Classical Heisenberg spins on the hexagonal diamond lattice, with J₁, J₁′, J₂ and J₃

The infinite hexagonal diamond lattice has sites (1,0,−1), (0,0,0), (0,0,3), (1,0,4), repeated with periods (1,1,0), (−1,2,0) and (0,0,8), with metric R² = 8x² + 8xy + 8y² + z². Each site has a classical unit vector S in three dimensions, and H = Σ J Sᵢ·Sⱼ, counting each pair once, with couplings labelled by symmetry class.

class | R² | example | pairs per site
1 | 9 | (1,0,−1) to (0,0,0), Δz = ±1 | 3/2
1′ | 9 | (0,0,0) to (0,0,3), Δz = ±3 | 1/2
2 | 24 | (0,0,0) to (1,1,0), Δz = 0 | 3
3 | 25 | (0,0,−5) to (0,0,0) | 1/2

Bound the ground-state energy per site, E₀, for (J₁, J₁′, J₂, J₃) = (20, −17, 4, 10), (−5, −1, 2, −2), (8, 5, 5, −5) and (4, 2, 1, −1).

Decimal bounds are rounded outwards (lower ones down, upper ones up). The field that saturates the spins is rounded up, and gaps come from the printed bounds.

The Luttinger–Tisza method relaxes |S| = 1 on every site to ⟨|S|²⟩ = 1 on average. The energy is then a quadratic form in Fourier modes, so E₀ ≥ min λ(k), where λ is the lowest eigenvalue of Λ = ½ Σ J e^(ik·r), summed over the separations r from one sublattice to another. Here k·r = ux + vy + wz, and the sublattices are those of (0,0,0), (0,0,3), (1,0,4) and (1,0,−1). The nonzero upper entries are
Λ₁₁ = Λ₂₂ = Λ₃₃ = Λ₄₄ = J₂(cos(2u−v) + cos(u+v) + cos(u−2v))
Λ₁₂ = Λ₃₄ = (1/2)J₁′ e^(3iw) + (1/2)J₃ e^(−5iw)
Λ₁₄ = (1/2)J₁(e^(i(u−w)) + e^(i(−v−w)) + e^(i(−u+v−w)))
Λ₂₃ = (1/2)J₁(e^(i(u+w)) + e^(i(−v+w)) + e^(i(−u+v+w)))

Symmetric points of the zone, with some exact eigenvalues, are:
k₁ = (0°, 0°, 0°): (6J₂ − 3J₁ − J₁′ − J₃)/2, (3J₁ − J₁′ + 6J₂ − J₃)/2, (J₁′ + 6J₂ + J₃ − 3J₁)/2, (3J₁ + J₁′ + 6J₂ + J₃)/2
k₂ = (0°, 0°, 22.5°)
k₃ = (120°, 0°, 0°): (−J₁′ − 3J₂ − J₃)/2 (×2), (J₁′ − 3J₂ + J₃)/2 (×2)
k₄ = (60°, −60°, 0°): (−J₁ − J₁′ − 2J₂ − J₃)/2, (J₁ − J₁′ − 2J₂ − J₃)/2, (J₁′ + J₃ − J₁ − 2J₂)/2, (J₁ + J₁′ − 2J₂ + J₃)/2
k₅ = (120°, 0°, 22.5°): (J₁′ − 3J₂ − J₃)/2 (×2), (J₃ − J₁′ − 3J₂)/2 (×2)
k₆ = (120°, 60°, 22.5°)

For (20, −17, 4, 10), in terms of each class's mean C = ⟨Sᵢ·Sⱼ⟩, the energy per site is E = 30C₁ − (17/2)C₁′ + 12C₂ + 5C₃ ≥ −111/2. A squared sum of the spins a, b, c, … of a cluster is never negative, and averaging it over the cluster's symmetry images constrains these means. Brackets give the classes of its pairs. Elaborate squares can do better than simple ones, but are listed only where they match the best bound from λ.
On the triangle a (1,0,−1), b (0,0,0), c (1,1,0) [ab, ac in class 1; bc in 2], ⟨|2a + b + c|²⟩ = 6 + 8C₁ + 2C₂, so L₁ = 3 + 4C₁ + C₂ ≥ 0.
On the tetrahedron a (1,0,−1), b (2,−1,0), c (0,0,0), d (1,1,0) [ab, ac, ad in 1; bc, bd, cd in 2], L₂ = ⟨|2a + b + c + d|²⟩ = 7 + 12C₁ + 6C₂ ≥ 0. So E + 33 = 3L₁ + (3/2)L₂ + (17/2)(1 − C₁′) + 5(1 + C₃) ≥ 0.
In floating point, λ = −43/2, −20.8976, −19/2, −35/2, −39/2, −20.8003 at the symmetric points. The least found is −22.8007, at k = (30.9°, −29.1°, 15.6°). A grid of N steps along each reciprocal period misses at most B(2π/N)²/8, where B sums bounds on Λ's second derivatives in those phases. With B = 12653/384, the grids N = 8, 64, 512 (refined only where needed, in interval arithmetic) have the least λ = −22.7816, −22.8004, −22.8007, and so prove E₀ ≥ −25.4, −22.841, −22.8014, in 10 s.
Coplanar spins at azimuth k·r + φ on the site at r (one φ for each sublattice), with k = (0°, −51.8°, 15.6°), φ = (0°, −10.9°, 180°, 169.1°), all at polar angle 90° (as whenever none is given), have C = (−0.66727, 0.81004, 0.33389, 0.01920) and E ≤ −22.8007. So −22.8014 ≤ E₀ ≤ −22.8007. Relative to the size of the upper bound, the gaps were 143% (bonds), 45% (squares) and 0.0031% (Luttinger–Tisza, all from the grid and rounding). The lower bound used only ⟨|S|²⟩ = 1, so it holds for every mode. The uniform mode has eigenvalue 77/2, so at magnetization M, E ≥ −22.8014 + 61.3014M², and a field h ≥ 122.61, which adds −hM, saturates the spins.

For (−5, −1, 2, −2), E = −(15/2)C₁ − (1/2)C₁′ + 6C₂ − C₃ ≥ −15.
On the sites of L₂, L₃ = ⟨|b + c + d − 2a|²⟩ = 7 − 12C₁ + 6C₂ ≥ 0.
On the sites of L₂, ⟨|b + c + d − a|²⟩ = 4 − 6C₁ + 6C₂, so L₄ = 2 − 3C₁ + 3C₂ ≥ 0. So E + 25/4 = (1/4)L₃ + (3/2)L₄ + (1/2)(1 − C₁′) + (1 − C₃) ≥ 0.
Here λ = −3, −1.5166, −9/2, −6, −7/2, −4.5495 at the symmetric points. The least found is −6.0625, at k = (50.4°, −49.1°, 0°). With B = 2287/192, the grids N = 8, 64, 1024 have the least λ = −6.0125, −6.0625, −6.0625, and so prove E₀ ≥ −6.94, −6.077, −6.0626, in 10 s.
Coplanar spins with k = (0°, −82.8°, 0°), φ = (0°, 0°, 0°, 0°) have C = (0.4168888, 1, −0.2393056, 1) and E ≤ −6.0624. So −6.0626 ≤ E₀ ≤ −6.0624. The gaps were 147% (bonds), 3.1% (squares) and 0.0033% (Luttinger–Tisza, all from the grid and rounding).

For (8, 5, 5, −5), E = 12C₁ + (5/2)C₁′ + 15C₂ − (5/2)C₃ ≥ −32.
On the centred tetrahedron a (1,0,−4), b (1,0,−1), c (2,−1,0), d (0,0,0), e (1,1,0) [bc, bd, be in 1; ab in 1′; cd, ce, de in 2; ac, ad, ae in a further class 2′, with R² = 24], ⟨|2a + 2b + c + d + e|²⟩ = 11 + 12C₁ + 8C₁′ + 6C₂ + 12C₂′ ≥ 0. On a (1,0,−1), b (2,−1,0), c (0,0,0), d (1,1,0), e (1,0,4) [ab, ac, ad in 1; bc, bd, cd in 2; be, ce, de in 2′; ae in 3], ⟨|2a + b + c + d − 2e|²⟩ = 11 + 12C₁ + 6C₂ − 8C₃ − 12C₂′ ≥ 0. Adding these two cancels C₂′ and leaves 22 + 24C₁ + 8C₁′ + 12C₂ − 8C₃ ≥ 0, or L₅ = 11 + 12C₁ + 4C₁′ + 6C₂ − 4C₃ ≥ 0.
On the centred tetrahedron a (1,0,−4), b (1,0,−1), c (2,−1,0), d (0,0,0), e (1,1,0) [bc, bd, be in 1; ab in 1′; cd, ce, de in 2; ac, ad, ae in 2′], ⟨|a + b + c + d + e|²⟩ = 5 + 6C₁ + 2C₁′ + 6C₂ + 6C₂′ ≥ 0. On a (1,0,−1), b (2,−1,0), c (0,0,0), d (1,1,0), e (1,0,4) [ab, ac, ad in 1; bc, bd, cd in 2; be, ce, de in 2′; ae in 3], ⟨|a + 2b + 2c + 2d − e|²⟩ = 14 + 12C₁ + 24C₂ − 2C₃ − 12C₂′, so 7 + 6C₁ + 12C₂ − C₃ − 6C₂′ ≥ 0. Adding these two cancels C₂′ and leaves L₆ = 12 + 12C₁ + 2C₁′ + 18C₂ − C₃ ≥ 0. So E + 25/2 = (1/4)L₅ + (3/4)L₆ + (3/4)(1 − C₃) ≥ 0.
Here λ = 3, 2, −15/2, −9, −25/2, −11.4031 at the symmetric points. The least found is −25/2, at k₅.
Coplanar spins with k = (120°, 0°, 22.5°), φ = (0°, 112.5°, 180°, −67.5°) have C = (0, −1, −1/2, 1) and E = −25/2. So E₀ = −25/2. The gaps were 156% (bonds) and 0 (squares).

For (4, 2, 1, −1), E = 6C₁ + C₁′ + 3C₂ − (1/2)C₃ ≥ −21/2.
On the centred tetrahedron a (1,0,−4), b (1,0,−1), c (2,−1,0), d (0,0,0), e (1,1,0) [bc, bd, be in 1; ab in 1′; cd, ce, de in 2; ac, ad, ae in 2′], ⟨|a + 3b + c + d + e|²⟩ = 13 + 18C₁ + 6C₁′ + 6C₂ + 6C₂′ ≥ 0. On a (1,0,−1), b (2,−1,0), c (0,0,0), d (1,1,0), e (1,0,4) [ab, ac, ad in 1; bc, bd, cd in 2; be, ce, de in 2′; ae in 3], ⟨|3a + 2b + 2c + 2d − e|²⟩ = 22 + 36C₁ + 24C₂ − 6C₃ − 12C₂′, so 11 + 18C₁ + 12C₂ − 3C₃ − 6C₂′ ≥ 0. Adding these two cancels C₂′ and leaves 24 + 36C₁ + 6C₁′ + 18C₂ − 3C₃ ≥ 0, or L₇ = 8 + 12C₁ + 2C₁′ + 6C₂ − C₃ ≥ 0. So E + 4 = (1/2)L₇ ≥ 0.
Here λ = −7/2, −3.1847, −2, −7/2, −3, −7/2 at the symmetric points. The least found is −4, at k = (60°, 0°, 0°).
Coplanar spins with k = (0°, −60°, 0°), φ = (0°, 180°, 0°, 180°) have C = (−2/3, −1, 1/6, −1) and E = −4. So E₀ = −4. The gaps were 163% (bonds) and 0 (squares).